A Delsarte–Yudin test of the axes through an extended cyclic code of length 6 and dimension 5 over GF(3) as a ground state of 1/(r² + 2) on ℝP¹¹

N = 243 undirected axes in ℝ¹² act as classical particles. Two at an angle θ have the distance r = sin θ. The energy E sums 1/(r² + 2) over all 29403 pairs, and E₀ is its minimum. The candidate is the axes through the sequences of length 5 over GF(3) that obey the linear recurrence with characteristic polynomial z⁵ + 2, each followed by its sum, with each symbol replaced by a vertex of an equilateral triangle centred at 0 and the whole vector normalized.

Bounds are rounded outwards (lower ones down, upper ones up). Unlike other decimals, differences from a bound (also as percentages) use its printed value.

Words that differ in w places have the inner product 1 − (1/4)w. The code is linear, and listing it gives each word's partners as 30 at w = 2, 40 at w = 3, 90 at w = 4, 60 at w = 5, 22 at w = 6. For axes these inner products are squared.

With t = cos²θ, a pair has f(t) = 1/(3 − t). The zonal polynomials of ℝP¹¹ are P₁ = (12t − 1)/11, P₂ = (224t² − 84t + 3)/143, P₃ = (384t³ − 288t² + 48t − 1)/143, P₄ = (12672t⁴ − 14784t³ + 5040t² − 504t + 7)/2431, … Decimals are calculated from unrounded values, and then rounded.
t | partners n | f | P₁ | P₂ | P₃ | P₄
0 | 90 | 1/3 | −1/11 | 3/143 | −1/143 | 7/2431
1/16 | 100 | 16/47 | −1/44 | −1/104 | 31/4576 | −383/113152
1/4 | 52 | 4/11 | 2/11 | −4/143 | −1/143 | 29/4862
So E/N = ½ Σ n f = 21443/517. The candidate's structure factors S_k = 1 + Σ n P_k are S₁ = 0, S₂ = 135/286, S₃ = 783/1144, S₄ = 382995/311168, so it's a 1-design. Any configuration's S_k are sums of squares, and for h = Σ c_k P_k,
2E/N = 243c₀ − h(1) + Σ n (f − h) + Σ_(k≥1) c_k S_k.
A bound needs h ≤ f and c₁, c₂, … ≥ 0.

Interpolating f at its own 0, 1/16, 1/16, 1/4, 1/4 gives Newton coefficients 1/3, 16/141, 256/6627, 1024/72897, 4096/801867, and h = 0.34333301 + 0.11666766 P₁ + 0.031019661 P₂ + (4420/656073) P₃ + (7072/7216803) P₄. It proves E₀/N ≥ 41.46559, and misses the candidate by (c₂S₂ + c₃S₃ + c₄S₄)/2 ≈ 0.0102.

In an ideal 2-design, the 242 partners would have Σt = 77/4, Σt² = 187/56. Radau quadrature puts them at 0 and the root of 98t − 17, with weights 131.03, 110.97. The divided differences of f at 0, 17/98, 17/98 are
order 0: 1/3, 98/277, 98/277
order 1: 98/831, 9604/76729
order 2: 9604/230187
Newton's products expand as
t = 1/12 + (11/12) P₁
t(t − 17/98) = 1/294 + (869/4704) P₁ + (143/224) P₂
So h = 0.34330276 + 0.11581037 P₁ + (49049/1841496) P₂. The slack f − h = (9604/230187)t(t − 17/98)²/(3 − t) is nonnegative on [0, 1). Hence E₀/N ≥ (243c₀ − h(1))/2 ≈ (243 × 0.34330276 − 37271/76729)/2, and
41.46841 ≤ E₀/N ≤ 41.47583.

These bounds differ by 0.00742, which is 11% of the 0.0675 saved over random positions. Of the slack, 7.4% comes from t = 1/16, 7.8% from t = 1/4 and 84.8% from S₂. The candidate is not a ground state: numerical descent reaches a verified E/N ≤ 41.46916, which is below the candidate's E/N by 0.00666, or 90% of the gap. So 41.46841 ≤ E₀/N ≤ 41.46916.

Lower degrees give 41.431 (degree 1, contacts at 0.08).